The hyperfine ground state of a vacancy with 24 nuclei

A spin 1/2, S₁, has H = Σ A S₁·I (model values, MHz) with 3 × ¹⁴N (I = 1, A = 60), 6 × ¹⁴N (I = 1, A = 40), 3 × ¹¹B (I = 3/2, A = 20), 3 × ¹⁴N (I = 1, A = 15), 6 × ¹¹B (I = 3/2, A = 8) and 3 × ¹⁴N (I = 1, A = 5). Bound the lowest energy E₀.

Bounds are rounded outwards (lower ones down, upper ones up), term by term in the sums for δ. Errors come from the printed bounds.

E₀ is at least the sum of the minima of H's parts, and for spins a ≤ b a dot product lies between −a(b+1) and ab. Nucleus by nucleus, E₀ ≥ −3×60×(1/2)×(1 + 1) − 6×40×(1/2)×(1 + 1) − 3×20×(1/2)×(3/2 + 1) − 3×15×(1/2)×(1 + 1) − 6×8×(1/2)×(3/2 + 1) − 3×5×(1/2)×(1 + 1) = −615.

Call the groups' total spins S₂ to S₇. A star of bonds has no sign problem, so by Perron–Frobenius the ground state has each at its largest size, K = 3×1 = 3 for S₂, 6×1 = 6 for S₃, 3×3/2 = 9/2 for S₄, 3×1 = 3 for S₅, 6×3/2 = 9 for S₆ and 3×1 = 3 for S₇. Lieb–Mattis gives its total spin, S = |3 + 6 + 9/2 + 3 + 9 + 3 − 1/2| = 28. The collinear state gives E₀ ≤ −(1/2)×(60×3 + 40×6 + 20×9/2 + 15×3 + 8×9 + 5×3) = −321, and group by group E₀ ≥ −60×(1/2)×(3 + 1) − 40×(1/2)×(6 + 1) − 20×(1/2)×(9/2 + 1) − 15×(1/2)×(3 + 1) − 8×(1/2)×(9 + 1) − 5×(1/2)×(3 + 1) = −395.

Slice the couplings into nested layers, each with one coupling to a sum of spins S(…):
  20 S₁·S₂ ≥ −20×(1/2)×(3 + 1) = −40
  20 S₁·S(2,3) ≥ −20×(1/2)×(9 + 1) = −100
  5 S₁·S(2,3,4) ≥ −5×(1/2)×(27/2 + 1) = −36.25
  7 S₁·S(2,3,4,5) ≥ −7×(1/2)×(33/2 + 1) = −61.25
  3 S₁·S(2…6) ≥ −3×(1/2)×(51/2 + 1) = −39.75
  5 S₁·S(2…7) ≥ −5×(1/2)×(57/2 + 1) = −73.75
So E₀ ≥ −351.

For spin 1/2 and A > 0 the ground state has every group up and the central spin down, mixed with single flip-flops. Its energy is −ΣAK/2 − δ, where the secular equation reads δ = Σ A²K/(2ΣAK + 2δ − A). Here 2ΣAK = 1284 and A²K = 60²×3 = 10800, 40²×6 = 9600, 20²×9/2 = 1800, 15²×3 = 675, 8²×9 = 576, 5²×3 = 75. The right side falls with δ, so upper and lower bounds alternate, starting from half the largest A:
  δ ≤ 30 gives δ ≥ 10800/1284 + 9600/1304 + 1800/1324 + 675/1329 + 576/1336 + 75/1339 ≥ 8.41 + 7.36 + 1.35 + 0.5 + 0.43 + 0.05 = 18.1
  δ ≥ 18.1 gives δ ≤ 10800/1260.2 + 9600/1280.2 + 1800/1300.2 + 675/1305.2 + 576/1312.2 + 75/1315.2 ≤ 8.58 + 7.5 + 1.39 + 0.52 + 0.44 + 0.06 = 18.49
  δ ≤ 18.49 gives δ ≥ 10800/1260.98 + 9600/1280.98 + 1800/1300.98 + 675/1305.98 + 576/1312.98 + 75/1315.98 ≥ 8.564 + 7.494 + 1.383 + 0.516 + 0.438 + 0.056 = 18.451
  δ ≥ 18.451 gives δ ≤ 10800/1260.902 + 9600/1280.902 + 1800/1300.902 + 675/1305.902 + 576/1312.902 + 75/1315.902 ≤ 8.566 + 7.495 + 1.384 + 0.517 + 0.439 + 0.057 = 18.458
So E₀ ≥ −(1284/4 + 18.458) = −339.458, and E₀ ≤ −339.451.

From above, couple spins of sizes a and b to c (a ⊗ b → c), step by step. In a coupled state Sᵢ acts as gᵢS(X) (projection theorem), with g = 1 at first. Joining X to Y adds the energy G times the product S(X)·S(Y), where G = Σ A gᵢgⱼ over the bonds between them:
  Align S(2,3,4,5) to 33/2: g = 2/11 for spin 3, 3/11 for spin 9/2 and 4/11 for spin 6.
  Align S(6,7) to 12: g = 1/4 for spin 3 and 3/4 for spin 9.
  S₁ with S(2,3,4,5), 1/2 ⊗ 33/2 → 16: product (272 − 0.75 − 288.75)/2 = −8.75, G = 60×(2/11) + 40×(4/11) + 20×(3/11) + 15×(2/11) = 370/11, energy −6475/22; g scales by (0.75 − 8.75)/272 = −1/34 and 35/34.
  S(1…5) with S(6,7), 16 ⊗ 12 → 28: product (812 − 272 − 156)/2 = 192, G = 8×(−1/34)×(3/4) + 5×(−1/34)×(1/4) = −29/136, energy −696/17.
So E₀ ≤ −6475/22 − 696/17 < −335.25, with S = 28.

Diagonalizing 7 states certifies −339.4562 ≤ E₀ ≤ −339.4561 MHz. Measured from the upper end, and relative to the 18.4561 that it gains below the collinear state, the errors are 1493% for nuclei, 301% for groups, 63% for layers, 0.010% for δ's lower bound on E₀ and 23% for the coupled state. At total Sᶻ = 28, ⟨Sᶻ⟩ ≈ −0.472 for S₁, 2.987 for S₂, 5.989 for S₃, 4.498 for S₄, 2.999 for S₅, 8.999 for S₆ and 3.000 for S₇.